Vibrational levels v = 0 to 7 of ⁴¹K³¹P

The ³Σ⁻ state of ⁴¹K³¹P, not rotating and with electron spin ignored, is modelled in cm⁻¹ on the whole line by

H = −0.9558 d²/dx² + V, V = 11730y² − 500y³ + 200y⁴ + 100y⁵ + 600y⁶, y = 1 − e⁻ˣ < 1.

Here x = 1(r − 3.056) for a bond length r in Å, and the reduced mass 17.637 u gives the kinetic coefficient K = 0.9558. V was fitted to CCSD(T)/def2-TZVPP energies from 2.72 to 3.61 Å (rms error 0.3 cm⁻¹ about its unrounded minimum) and made to keep a single well outside that range; the rounded numbers define H.

Enclose the eigenvalues E₀ < … < E₇. Could a single Morse curve have these 8 levels? All claims are about this model, not about experiment.

Bounds, including derived ones and any figure marked "at least", are rounded outwards (lower ones down, upper ones up). Unless stated otherwise, widths and differences come from the printed numbers.

A lower bound on E₇ from a trial function needs one on E₈ first. The Morse curve M = 11640(y − 0.0012)² − 2 lies under V, since V − M ≈ 1.983 + 27.94y + 90y² − 500y³ + 200y⁴ + 100y⁵ + 600y⁶ is never negative for y ≤ 1 (Sturm's theorem). Its levels, 210.7019(v + ½) − 0.9558(v + ½)² − 2, are lower bounds by the min–max principle: E₀ ≥ 103.1, E₁ ≥ 311.9, E₂ ≥ 518.7, E₃ ≥ 723.7, E₄ ≥ 926.8, E₅ ≥ 1127.9, E₆ ≥ 1327.1, E₇ ≥ 1524.5 and E₈ ≥ 1719.9.

As trial functions take φ_v = exp(−(110.22 − v)x − 110.9e⁻ˣ) L_v^(220.44 − 2v)(221.8e⁻ˣ), with L a Laguerre polynomial. They are the eigenfunctions of a Morse curve close to 11755(y − 0.00162)², and their mean energies ε and variances σ² are rational. Kato's inequalities, ε − σ²/(β − ε) ≤ E_v ≤ ε + σ²/(ε − α) for E_(v−1) ≤ α < ε < β ≤ E_(v+1), pass each level's best bound so far to its neighbour. Going down, the first step is 1532.9073 − 24.715/(1719.9 − 1532.9073) for E₇. Going up from E₀ ≤ 105.669, the first step is 315.4365 + 10.25/209.7675 for E₁.

v | ε | σ² | lower | upper
0 | 105.6682 | 4.547 | 105.646 | 105.669
1 | 315.4365 | 10.25 | 315.387 | 315.486
2 | 523.2328 | 10.95 | 523.179 | 523.286
3 | 729.0652 | 9.368 | 729.019 | 729.111
4 | 932.9414 | 7.925 | 932.902 | 932.981
5 | 1134.8689 | 8.778 | 1134.824 | 1134.913
6 | 1334.8552 | 13.82 | 1334.785 | 1334.925
7 | 1532.9073 | 24.715 | 1532.775 | 1533.033

Lehmann's method uses all functions at once: if (H − λ)(H − 1719.9) is negative on a j-dimensional space, at least j levels lie between λ and 1719.9, and as at most 8 lie below that, E_(8−j) > λ. Take exp(−(103.22 + k)x − 110.9e⁻ˣ) for k = 0, …, N − 1, which span φ₀ to φ₇ at N = 8. With Ritz values from above, the widths for some of the levels, in parts per million of the fundamental (209.8 cm⁻¹), are as follows. The first row is the table above, and the others are taken before rounding. Only the first row's time includes optimizing the exponents.

functions | E₀ | E₁ | E₃ | E₅ | E₆ | E₇ | time
one each | 110 | 470 | 440 | 420 | 670 | 1200 | 900 ms
N = 8 | <0.001 | <0.001 | 0.78 | 48 | 120 | 500 | 9 ms
N = 12 | <0.001 | <0.001 | <0.001 | <0.001 | 0.0033 | 0.049 | 10 ms
N = 16 | <0.001 | <0.001 | <0.001 | <0.001 | <0.001 | <0.001 | 10 ms

For v = 2, 3 and 4, ε is provably below E_v (by up to 0.0054), so the mean alone would have been a false upper bound. The best of these enclosures for ⁴¹K³¹P, rounded outwards, are:

v | E_v | E_v − 2E_(v−1) + E_(v−2)
0 | [105.64717, 105.64718] | –
1 | [315.43062, 315.43063] | –
2 | [523.23561, 523.23562] | [−1.97848, −1.97844]
3 | [729.07059, 729.07060] | [−1.97003, −1.96999]
4 | [932.94380, 932.94381] | [−1.96179, −1.96175]
5 | [1134.86328, 1134.86329] | [−1.95375, −1.95371]
6 | [1334.83686, 1334.83687] | [−1.94592, −1.94588]
7 | [1532.87215, 1532.87216] | [−1.93831, −1.93827]

A Morse spectrum has equal second differences, so these levels are not one. Extrapolating it from the lowest three gives 21E₂ − 35E₁ + 15E₀ for v = 7. That lies in [1532.58331, 1532.58402], and is too low by at least 0.28 cm⁻¹.

Gaps and ratios use the printed bounds unless stated. Intermediate decimals and uncertified values are each rounded from full precision.